Diffusion coefficient of a two-lane exclusion process

Each site of an infinite chain is a rung, with no particle (0), one in the upper (U) or lower (L) lane, or both (2). Strings of adjacent sites change at these rates:
U0 ⇌ 0U: 2 both ways
UL ⇌ 02: 4 both ways
20 ⇌ LU: 4 both ways
2L ⇌ L2: 8 both ways
L0 ⇌ 0L: 1 both ways
LU ⇌ 02: 2 both ways
20 ⇌ UL: 2 both ways
2U ⇌ U2: 4 both ways
U ⇌ L: 2 both ways
In equilibrium the sites are independent, and 0, U, L, 2 have probabilities 1/4, 1/4, 1/4, 1/4. Particles are conserved, so there is no gap: if nothing else is conserved, hydrodynamics predicts that a wave of small wave number k relaxes at the rate Dk². Bound the Green–Kubo coefficient D.

Bounds are rounded outwards (lower ones down, upper ones up). Percentages come from the printed bounds, and the one after “at least” is rounded down.

The density is 1, and the particle number's variance per site is χ = 1/2. By the Varadhan–Spohn formula, Dχ is the infimum of ΣPc(d + δG)². The sum is over the forward moves, of probability P, rate c and particle displacement d, and δG is the change in any weighted count G of local patterns. G = 0 gives Dχ ≤ (1/16)(2) + (1/16)(4) + (1/16)(4) + (1/16)(8) + (1/16) + (1/16)(2) + (1/16)(2) + (1/16)(4) = 27/16, so D ≤ 27/8.

Upper bounds. Let N count a pattern, with * for any site. Scaling one count optimally removes b²/A, where b = ΣPc·d·δG and A = ΣPc·δG². For G = N(2L) − N(L2), the flux Pc splits by (d, δG), apart from (0, 0), as (0, −1): 3/32, (0, 1): 3/32, (1, −2): 33/256, (1, −1): 41/128, (1, 0): 213/256, (1, 1): 25/64, (1, 2): 1/64. The distinct gains from a pattern of up to 2 sites that contains no 0, alone or less its mirror image:
G | b | A | D ≤
N(UL) | 1/64 | 33/32 | 3.375
N(U2) | −1/32 | 19/32 | 3.372
N(L2) | 5/64 | 11/16 | 3.358
N(LU) − N(UL) | −1/32 | 167/128 | 3.374
N(2U) − N(U2) | 1/16 | 81/64 | 3.369
N(2L) − N(L2) | −5/32 | 189/128 | 3.342
Together, N(2L) − N(L2) and N(LU) − N(UL) have A = [[189,115], [115,167]]/128 and b = (−5/32, −1/32). The weights −A⁻¹b = (0.157, −0.0842) remove b·A⁻¹b, and give D ≤ 3.332.

Lower bounds. Take other reversible rates a, of either sign, on the same moves, such that forward minus backward rates in a window equal h(window less its last site) − h(window less its first). Then ΣPa·δG = 0 for every G, and Cauchy–Schwarz gives Dχ ≥ (ΣPad)²/Σ(Pa²/c).
With each rule padded to 2 sites (an odd extra site goes on the right), take a = 4 for U0→0U, 7 for UL→02, 7 for 20→LU, 10 for 2L→L2, 1 for L0→0L, 4 for LU→02, 4 for 20→UL, 7 for 2U→U2, and otherwise 0. Then h = 4[U] + [L] + 11[2], where brackets test a pattern. So Dχ ≥ (11/4)²/(297/64), and D ≥ 88/27.

Optimizing over all patterns, or all such rates, within a window:
sites | independent choices of a | D ≥ | D ≤ | seconds
2 | 4 | 3.259 | 3.332 | <0.01
3 | 10 | 3.291 | 3.3243 | 0.07
4 | 51 | 3.3131 | 3.3229 | 1
5 | 192 | 3.3186 | – | 3

So 3.3186 ≤ D ≤ 3.3229, a width of 0.13% of the upper bound. The uncorrelated estimate G = 0 is too high by at least 1.5%. With the same rates at other densities (a on 4 sites, G on 3):
density | bound from G = 0 | D ≥ | D ≤
1/5 | 1.815 | 1.803 | 1.805
1/2 | 2.344 | 2.311 | 2.316
3/2 | 4.594 | 4.535 | 4.550
9/5 | 5.415 | 5.384 | 5.394